Which excitation classes a density-matrix bound needs: thiozone (S₃) with S1–S2–S3 at 180°, (8e, 7o)

The model geometry is C2v, with these bond lengths in Å: S1–S2, S2–S3 1.93. Angle: S1–S2–S3 118°. From there the angle S1–S2–S3 is set to 180°. H is the Coulomb Hamiltonian of 8 electrons in the 7 natural orbitals of a ¹A₁ CASSCF/cc-pVDZ solution, with 20 inner orbitals (10 a₁, 1 a₂, 2 b₁, 7 b₂) kept full. This finite model is defined by its integrals in double precision, and its lower bounds say nothing about the continuum.

Orbitals (C2v labels; main atomic weights):
1 (a₁): mainly s; S2 3s 53%, S1/S3 3p 24%
2 (b₁): π(S–S); S2 3p 59%, S1/S3 3p 40%
3 (b₂): σ(S–S); S1/S3 3p 54%, S2 3p 39%
4 (a₂): nonbonding π; S1/S3 3p 98%
5 (b₁): π*(S–S); S1/S3 3p 59%, S2 3p 41%
6 (a₁): σ*(S–S); S1/S3 3p 68%, S2 3s 24%
7 (b₂): σ*(S–S); S1/S3 3p 44%, S2 3p 39%

The determinant Φ with occupations |2222000⟩ lies at −1192.4206 hartree. E is H's lowest singlet eigenvalue, in millihartree (mEh) from there, and −E will be called the correlation energy. If operators are sorted by whether each index is filled or empty in Φ, which classes tighten the lower bound?

Energy bounds are rounded outwards (lower ones down, upper ones up). The gaps and percentages that follow come from the printed numbers.

⟨H⟩ is linear in the one- and two-electron density matrices (the moments), so its minimum under conditions that every state obeys is a lower bound, here certified in interval arithmetic. The minimizing moments are called the optimum. With annihilators a, occupations n = a†a and their total N, ⟨B†B⟩ ≥ 0 for any linear combination B of monomials aa (D), a†a† (Q) or a†a (G). For aaa (T1) or a†aa (T2), the three-electron terms cancel in ⟨B†B + BB†⟩ ≥ 0. The moments are spin-invariant, and obey the sum rules ⟨X(N − 8)⟩ = ⟨XS_z⟩ = 0 for X = 1 or a†a.

Full CI (136 ¹A₁ functions) gives a state Ψ with the leading weights |2222000⟩ 0.896, |2220200⟩ 0.035, |2211110⟩ 0.024, |2022200⟩ 0.0084, |2112101⟩ 0.0068, |1122110⟩ 0.0063 and occupations 1.982, 1.963, 1.942, 1.897, 0.138, 0.060, 0.018. Ψ proves E ≤ −90.576 and is numerically exact, so a lower bound's gap to that is its own slack. DQG gives E ≥ −103.99 in 0.05 s, a gap of 13.414 mEh, or 15% of the correlation energy.

Write o for an annihilator on the filled orbitals 1, 2, 3 and 4, and v for one on the empty 5, 6 and 7. The column Φ has ⟨B†B⟩, or ⟨B†B + BB†⟩, in Φ for a monomial B on distinct spin orbitals. Moments are uncertified. Barring one class of monomials from the B of DQG gives:
class | monomials | Φ | E ≥ without it | factor on the gap
oo (D) | C(8,2) = 28 | 1 | −105.35 | ×1.10
ov (D) | 8×6 = 48 | 0 | −104.28 | ×1.02
vv (D) | C(6,2) = 15 | 0 | −105.35 | ×1.10
o†o† (Q) | C(8,2) = 28 | 0 | −113.9 | ×1.74
o†v† (Q) | 8×6 = 48 | 0 | −110.45 | ×1.48
v†v† (Q) | C(6,2) = 15 | 1 | −113.1 | ×1.68
o†o (G) | 8×8 = 64 | 0 | −215.9 | ×9.34
o†v (G) | 8×6 = 48 | 0 | −386 | ×22.0
v†o (G) | 6×8 = 48 | 1 | −340 | ×18.6
v†v (G) | 6×6 = 36 | 0 | −239.9 | ×11.1

Without oo, the optimum violates D, for example on orbitals 1 [mainly s], 3 [σ(S–S)] and 7 [σ*(S–S)]. Take B₁ = a₁↓a₁↑, B₂ = a₃↓a₃↑ and B₃ = a₇↓a₇↑.
rounded mean of | Ψ | optimum
B₁†B₁ = n₁↑n₁↓ | 0.9849 | 0.9847
B₂†B₂ = n₃↑n₃↓ | 0.9519 | 0.9561
B₃†B₃ = n₇↑n₇↓ | 0.0025 | 0.0071
B₁†B₂ = a†₁↑a†₁↓a₃↓a₃↑ | 0.0041 | 0.0090
B₁†B₃ = a†₁↑a†₁↓a₇↓a₇↑ | −0.0230 | −0.0707
B₂†B₃ = a†₃↑a†₃↓a₇↓a₇↑ | −0.0410 | −0.0653
For B = B₁ + B₂ + 11B₃, the last column gives ⟨B†B⟩ = 0.9847 + 0.9561 + 121×0.0071 + 2×0.0090 − 22×0.0707 − 22×0.0653 = −0.1741, against 0.8395 in Ψ.

Without o†o†, the optimum violates Q, for example on orbitals 2 [π(S–S)], 4 [nonbonding π] and 5 [π*(S–S)]. Take B₁ = a†₅↑a†₅↓, B₂ = a†₄↑a†₄↓ and B₃ = a†₂↑a†₂↓.
rounded mean of | Ψ | optimum
B₁†B₁ = (1−n₅↑)(1−n₅↓) = 1 − n₅↑ − n₅↓ + n₅↑n₅↓ | 0.912 | 0.871
B₂†B₂ = (1−n₄↑)(1−n₄↓) = 1 − n₄↑ − n₄↓ + n₄↑n₄↓ | 0.038 | 0.046
B₃†B₃ = (1−n₂↑)(1−n₂↓) = 1 − n₂↑ − n₂↓ + n₂↑n₂↓ | 0.010 | 0.012
B₁†B₂ = a₅↓a₅↑a†₄↑a†₄↓ = a†₄↑a†₄↓a₅↓a₅↑ | −0.181 | −0.221
B₁†B₃ = a₅↓a₅↑a†₂↑a†₂↓ = a†₂↑a†₂↓a₅↓a₅↑ | −0.089 | −0.144
B₂†B₃ = a₄↓a₄↑a†₂↑a†₂↓ = a†₂↑a†₂↓a₄↓a₄↑ | 0.018 | −0.032
For B = B₁ + 2B₂ + 2B₃, the last column gives ⟨B†B⟩ = 0.871 + 4×0.046 + 4×0.012 − 4×0.221 − 4×0.144 − 8×0.032 = −0.613, against 0.168 in Ψ.

Without o†v, the optimum violates G, for example on orbitals 3 [σ(S–S)], 4 [nonbonding π], 5 [π*(S–S)] and 6 [σ*(S–S)]. Take B₁ = a†₆↓a₃↓, B₂ = a†₅↓a₄↓ and B₃ = a†₄↑a₅↑.
rounded mean of | Ψ | optimum
B₁†B₁ = n₃↓(1−n₆↓) = n₃↓ − n₃↓n₆↓ | 0.963 | 0.744
B₂†B₂ = n₄↓(1−n₅↓) = n₄↓ − n₄↓n₅↓ | 0.930 | 0.738
B₃†B₃ = (1−n₄↑)n₅↑ = n₅↑ − n₄↑n₅↑ | 0.051 | 0.165
B₁†B₂ = a†₃↓a₆↓a†₅↓a₄↓ = −a†₃↓a†₅↓a₆↓a₄↓ | 0.022 | 0.004
B₁†B₃ = a†₃↓a₆↓a†₄↑a₅↑ = −a†₃↓a†₄↑a₆↓a₅↑ | −0.082 | −0.286
B₂†B₃ = a†₄↓a₅↓a†₄↑a₅↑ = a†₄↑a†₄↓a₅↓a₅↑ | −0.181 | −0.327
For B = B₁ + B₂ + 2B₃, the last column gives ⟨B†B⟩ = 0.744 + 0.738 + 4×0.165 + 2×0.004 − 4×0.286 − 4×0.327 = −0.302, against 1.089 in Ψ.

Now add one three-index class to DQG. An eigenvalue is the least value of a condition's mean square over B with coefficients of norm 1, here at the DQG optimum (– if above −10⁻⁵).
class | monomials | Φ | eigenvalue | E ≥ | gap closed
ooo (T1) | C(8,3) = 56 | 1 | – | −103.99 | 0%
oov (T1) | C(8,2)×6 = 168 | 0 | −0.0075 | −101.18 | 21%
ovv (T1) | 8×C(6,2) = 120 | 0 | −0.0060 | −102.66 | 9.9%
vvv (T1) | C(6,3) = 20 | 1 | – | −103.99 | 0%
o†oo (T2) | 8×C(8,2) = 224 | 0 | −0.0019 | −103.92 | 0.5%
o†ov (T2) | 8×8×6 = 384 | 0 | −0.0089 | −101.01 | 22%
o†vv (T2) | 8×C(6,2) = 120 | 1 | – | −103.99 | 0%
v†oo (T2) | 6×C(8,2) = 168 | 1 | – | −103.99 | 0%
v†ov (T2) | 6×8×6 = 288 | 0 | −0.0075 | −102.68 | 9.8%
v†vv (T2) | 6×C(6,2) = 90 | 0 | – | −103.99 | 0%

Within o†ov, the DQG optimum violates T2, for example on orbitals 3 [σ(S–S)], 4 [nonbonding π] and 5 [π*(S–S)]. For B = a†₃↑a₅↑a₄↑ (braces are anticommutators), {B†, B} = (1−n₃↑)n₄↑n₅↑ + n₃↑(1−n₄↑)(1−n₅↑) = n₃↑ − n₃↑n₄↑ − n₃↑n₅↑ + n₄↑n₅↑ has the mean 0.004 in Ψ, but −0.003 in that optimum. Alone, this inequality gives E ≥ −103.82, closing 1.3% of the gap.

Two classes in the same B also bring their cross terms. The best six of the 21 pairs within T1 or T2:
pair | their separate shares | E ≥ | gap closed
oov with ovv | 21% and 9.9% | −99.12 | 36%
o†ov with v†ov | 22% and 9.8% | −99.29 | 35%
o†ov with v†oo | 22% and 0% | −99.44 | 34%
o†oo with o†ov | 0.5% and 22% | −99.82 | 31%
o†oo with v†ov | 0.5% and 9.8% | −99.82 | 31%
o†ov with v†vv | 22% and 0% | −99.92 | 30%

Across oov and ovv, the DQG optimum violates T1, for example on orbitals 2 [π(S–S)], 3 [σ(S–S)], 4 [nonbonding π] and 6, 7 [σ*(S–S)]. Take B₁ = a₇↑a₆↑a₄↓ and B₂ = a₇↑a₃↑a₂↓.
rounded mean of | Ψ | DQG
{B₁†, B₁} = n₄↓n₆↑n₇↑ + (1−n₄↓)(1−n₆↑)(1−n₇↑) = 1 − n₄↓ − n₆↑ − n₇↑ + n₄↓n₆↑ + n₄↓n₇↑ + n₆↑n₇↑ | 0.0418 | 0.0501
{B₂†, B₂} = n₂↓n₃↑n₇↑ + (1−n₂↓)(1−n₃↑)(1−n₇↑) | 0.0020 | −0.0002
{B₁†, B₂} = [n₇↑ + (1−n₇↑)]a†₄↓a†₆↑a₃↑a₂↓ = a†₄↓a†₆↑a₃↑a₂↓ | 0.0049 | 0.0047
The last column's −0.0002 for B₂ is already impossible, and the cross term makes it worse. For B = B₁ − 7B₂, ⟨B†B + BB†⟩ = 0.0501 − 49×0.0002 − 14×0.0047 = −0.0255, against 0.0712 in Ψ. Alone, this 2×2 block gains next to nothing.

Across o†ov and v†ov, the DQG optimum violates T2, for example on orbitals 2 [π(S–S)], 4 [nonbonding π] and 5 [π*(S–S)]. Take B₁ = a†₅↓a₅↑a₂↑ and B₂ = a†₄↓a₅↑a₄↑.
rounded mean of | Ψ | DQG
{B₁†, B₁} = n₂↑n₅↑(1−n₅↓) + (1−n₂↑)(1−n₅↑)n₅↓ = n₅↓ + n₂↑n₅↑ − n₂↑n₅↓ − n₅↑n₅↓ | 0.0136 | 0.0090
{B₂†, B₂} = n₄↑(1−n₄↓)n₅↑ + (1−n₄↑)n₄↓(1−n₅↑) | 0.0022 | 0.0020
{B₁†, B₂} = −[n₅↑ + (1−n₅↑)]a†₂↑a†₄↓a₅↓a₄↑ = −a†₂↑a†₄↓a₅↓a₄↑ | −0.0041 | −0.0054
In the last column the cross term's size exceeds the Cauchy–Schwarz limit √(0.0090×0.0020) = 0.0042. For B = B₁ + 2B₂, ⟨B†B + BB†⟩ = 0.0090 + 4×0.0020 − 4×0.0054 = −0.0046, against 0.0060 in Ψ. Alone, this 2×2 block gives E ≥ −103.96, closing 0.2% of the gap.

From the best pair, classes are added according to the eigenvalue that they expose at the last optimum.
added | eigenvalue | spin-adapted operators | E ≥ | gap over −E | DQG gap closed | seconds
oov, ovv | −0.0086 | 114 | −99.12 | 9.4% | 36% | 0.08
ooo | −0.0070 | 138 | −97.34 | 7.5% | 50% | 0.09
v†ov | −0.0024 | 246 | −97.27 | 7.4% | 50% | 0.1
o†vv | −0.0025 | 294 | −97.00 | 7.1% | 52% | 0.1
o†oo | −0.0026 | 382 | −96.00 | 6.0% | 60% | 0.2
o†ov | −0.0025 | 526 | −94.06 | 3.8% | 74% | 0.3
v†oo | −0.0020 | 592 | −93.09 | 2.8% | 81% | 0.4
v†vv | −0.00099 | 628 | −91.312 | 0.81% | 95% | 0.5
vvv | not calculated | 637 | −91.312 | 0.81% | 95% | 0.5

With 18% of the operators, oov and ovv bring 38% of what all of T1 and T2 bring.